Bounds on BeHeH⁵⁺ (isosceles triangle with apex angle 120°, R = 2 bohr) carried over from other molecules

Two electrons move in the continuum around fixed nuclei: Be and H are each a distance R from He, at an angle of 120°, where R = 2. In atomic units Ĥ = h₁ + h₂ + 1/r₁₂, with h = −∇²/2 − 4/r_Be − 2/r_He − 1/r_H. Energies omit the nuclear repulsion, 2/2 + 8/2 + 4/3.464 ≈ 6.155. The point group is Cs, with Be at (1.03, 0, 0), He at (−0.91, −0.48, 0) and H at (−2.30, 0.96, 0). How well do certified results for other charges and sizes bound the energy E of its lowest singlet and triplet, with no new integral?

Bounds are rounded outwards (lower ones down, upper ones up), with L/κ and its weighted sum rounded down and the cost of missing charge up. Percentages come from the printed numbers.

Let another molecule have the certified lower bound L, and fit on some of these centres when enlarged κ times. Scaling gives κT − ΣZ/r + 1/r₁₂ ≥ L/κ with its charges Z, where T is the kinetic energy. From a library of solved molecules of comparable charge and size, a linear program picks some, with weights w that use no more repulsion than Ĥ has (Σw ≤ 1), and leave a share t = 1 − Σwκ ≥ 0 of T. If charges totalling z are missing once w is rounded down, they and tT are bounded like a hydrogenic atom, which costs z²/t for singlets and 5z²/(8t) for triplets. Then E is at least Σ wL/κ less that cost. Each row names a molecule, its charges and the centres that it is put on, and κ is the first two centres' distance here over that in the molecule (rounded up if irrational).

singlets of diatomics | L | κ | Z at Be | Z at He | Z at H | L/κ | w
LiHe³⁺ (3, 2) on Be, He | −8.620 | 2/3 = 2/3 | 3 | 2 | 0 | −12.930 | 0.413
BeLi⁵⁺ (4, 3) on Be, He | −16.063 | 2/2.5 = 0.8 | 4 | 3 | 0 | −20.079 | 0.254
BLi⁶⁺ (5, 3) on Be, H | −24.434 | 3.464102/2.5 ≈ 1.38565 | 5 | 0 | 3 | −17.634 | 0.125
B₂⁸⁺ (5, 5) on Be, H | −29.508 | 3.464102/2 ≈ 1.73206 | 5 | 0 | 5 | −17.037 | 0.125
CB⁹⁺ (6, 5) on Be, He | −40.480 | 2/1.25 = 1.6 | 6 | 5 | 0 | −25.300 | 0.081
weighted sum |  | 2394833/2400000 | 3.991 | 1.993 | 1 | −16.8234 | 0.998

With z = 0.009 + 0.007 and t = 5167/2400000, E ≥ −16.8234 − 0.1190 = −16.9424.

singlets of up to three centres | L | κ | Z at Be | Z at He | Z at H | L/κ | w
LiHe₂⁵⁺ (3, 2, 2) on Be, He, H | −10.540 | 2/2 = 1 | 3 | 2 | 2 | −10.540 | 0.125
LiHe³⁺ (3, 2) on Be, He | −8.620 | 2/3 = 2/3 | 3 | 2 | 0 | −12.930 | 0.294
BeLi⁵⁺ (4, 3) on Be, He | −16.063 | 2/2.5 = 0.8 | 4 | 3 | 0 | −20.079 | 0.245
BLi⁶⁺ (5, 3) on Be, H | −24.434 | 3.464102/2.5 ≈ 1.38565 | 5 | 0 | 3 | −17.634 | 0.25
CB⁹⁺ (6, 5) on Be, He | −40.480 | 2/1.25 = 1.6 | 6 | 5 | 0 | −25.300 | 0.084
weighted sum |  | 0.9978125 | 3.991 | 1.993 | 1 | −16.5720 | 0.998

With z = 0.009 + 0.007 and t = 0.0021875, E ≥ −16.5720 − 0.1171 = −16.6891. From above, the library's best singlet trial function for this shape, that of BeH₂⁴⁺ (4, 1, 1) on Be, He, H, with κ = 1, has T ≤ 13.646, 1/r₁₂ ≤ 2.190 and Σ1/r ≥ 7.371 at Be, 1.004 at He and 0.578 at H, so E ≤ 13.646 + (2.190 − 4·7.371 − 2·1.004 − 0.578) ≤ −16.234.

triplets of diatomics | L | κ | Z at Be | Z at He | Z at H | L/κ | w
LiHe³⁺ (3, 2) on Be, He | −7.841 | 2/3 = 2/3 | 3 | 2 | 0 | −11.762 | 0.25
BeLi⁵⁺ (4, 3) on Be, He | −14.909 | 2/2.5 = 0.8 | 4 | 3 | 0 | −18.637 | 0.281
BeLi⁵⁺ (4, 3) on Be, He | −15.518 | 2/2 = 1 | 4 | 3 | 0 | −15.518 | 0.218
BLi⁶⁺ (5, 3) on Be, H | −19.815 | 3.464102/2.5 ≈ 1.38565 | 5 | 0 | 3 | −14.301 | 0.125
B₂⁸⁺ (5, 5) on Be, H | −29.508 | 3.464102/2 ≈ 1.73206 | 5 | 0 | 5 | −17.037 | 0.125
weighted sum |  | 2398033/2400000 | 3.996 | 1.997 | 1 | −15.4777 | 0.999

With z = 0.004 + 0.003 and t = 1967/2400000, E ≥ −15.4777 − 0.0374 = −15.5151.

triplets of up to three centres | L | κ | Z at Be | Z at He | Z at H | L/κ | w
LiHe₂⁵⁺ (3, 2, 2) on Be, He, H | −10.130 | 2/2 = 1 | 3 | 2 | 2 | −10.130 | 0.5
BHe⁵⁺ (5, 2) on Be, He | −17.661 | 2/2 = 1 | 5 | 2 | 0 | −17.661 | 0.5
weighted sum |  | 1 | 4 | 2 | 1 | −13.8955 | 1

No charge is missing, so E ≥ −13.8955. From above, the library's best triplet trial function for this shape, that of LiH₂³⁺ (3, 1, 1) on Be, He, H, with κ = 0.8, has T ≤ 5.201, 1/r₁₂ ≤ 0.423 and Σ1/r ≥ 3.445 at Be, 1.432 at He and 0.692 at H, so E ≤ 5.201/0.8² + (0.423 − 4·3.445 − 2·1.432 − 0.692)/0.8 ≤ −13.014.

Solving this system directly shows the losses. In brackets is each bound's distance from the direct upper bound, relative to the ionization energy (the ion's ground energy, from a separate trial function, less this level's upper bound: −9.292 + 16.243 = 6.951 for ¹A′, −9.292 + 13.323 = 4.031 for ³A′):

spin | direct enclosure | direct, without electron repulsion | carried lower bounds | carried upper bound
singlet | [−16.2430545, −16.2430277] | −18.594 (34%) | −16.9424 (10%), −16.6891 (6.4%) | −16.234 (0.13%)
triplet | [−13.324022, −13.323920] | −13.890 (14%) | −15.5151 (54%), −13.8955 (14%) | −13.014 (7.7%)

The carried bounds alone put the triplet at least 2.3385 above the singlet.